A rational local energy for a well between two plateaus

A particle on the line has H = −d²/dx² + V with V = 4 tanh⁴x + (1/4) tanh²x + 2 tanh x (ħ²/2m = 1). E₀ is its lowest energy. Bound E₀ by Barta's inequality, with a polynomial factor in the positive function, and by a trial state.

Bounds are rounded outwards (lower ones down, upper ones up). Gaps and percentages come from the rounded numbers as printed.

Put t = tanh x ∈ (−1, 1), so that t′ = 1 − t² and V = 4t⁴ + t²/4 + 2t, which tends to 9/4 on the left and 25/4 on the right.

If ψ > 0 and U = Hψ/ψ, the energy of any gψ is ∫ψ²(g′² + Ug²), so E₀ ≥ inf U.

Take ψ = φ = e^(−2x/3) (sech x)^(4/3). Then
  ψ′/φ = −4t/3 − 2/3
  ψ″/φ = 28t²/9 + 16t/9 − 8/9
  U = 4t⁴ − 103t²/36 + 2t/9 + 8/9
  U − 1/5 = 4t⁴ − 103t²/36 + 2t/9 + 31/45 = 4(t² − 3/8)² + (5/36)(t + 4/5)² + 3/80 ≥ 0
so E₀ ≥ 1/5 = 0.2.

Take ψ = (1 − t/2)φ with φ = e^(−x/8) sech x. Then
  ψ′/φ = t² − 15t/16 − 5/8
  ψ″/φ = −3t³ + 7t²/4 + 351t/128 − 55/64
  U = (−2t⁵ + 4t⁴ + 23t³/8 − 5t²/2 − 95t/128 + 55/64)/(1 − t/2)
  (2 − t)(U − 3/10) = −4t⁵ + 8t⁴ + 23t³/4 − 5t² − 379t/320 + 179/160 = (t + 2/3)²[(t − 1/2)²(28/3 − 4t) + (t/12 + 17/108)] + (1/4)(t + 1/10)² + (t/5184 + 1799/194400) ≥ 0
so E₀ ≥ 3/10 = 0.3.

Upper bound, from the last function. Averaging over the normalized φ², (n + 2)⟨tⁿ⁺¹⟩ = n⟨tⁿ⁻¹⟩ − (1/4)⟨tⁿ⟩, so ⟨t⟩ = −1/8, ⟨t²⟩ = 11/32, ⟨t³⟩ = −43/512, ⟨t⁴⟩ = 431/2048, ⟨t⁵⟩ = −1061/16384 and ⟨t⁶⟩ = 10003/65536. Then
  norm = ⟨t²/4 − t + 1⟩ = 11/128 + 1/8 + 1 = 155/128
  kinetic = ⟨t⁴ − 15t³/8 − 95t²/256 + 75t/64 + 25/64⟩ = 431/2048 + 645/4096 − 1045/8192 − 75/512 + 25/64 = 3969/8192
  potential = ⟨t⁶ − 4t⁵ + 65t⁴/16 + t³/4 − 7t²/4 + 2t⟩ = 10003/65536 + 1061/4096 + 28015/32768 − 43/2048 − 77/128 − 1/4 = 25825/65536
and E₀ ≤ (3969/8192 + 25825/65536)/(155/128) = 57577/79360 < 0.726.

So 0.300 ≤ E₀ ≤ 0.726, a gap of 31% of the zero-point energy (1.37). Numerically (uncertified) E₀ ≈ 0.6832. On the same scale the lower bounds 0.200 and 0.300 miss it by 35% and 28%, and the upper by 3.1%.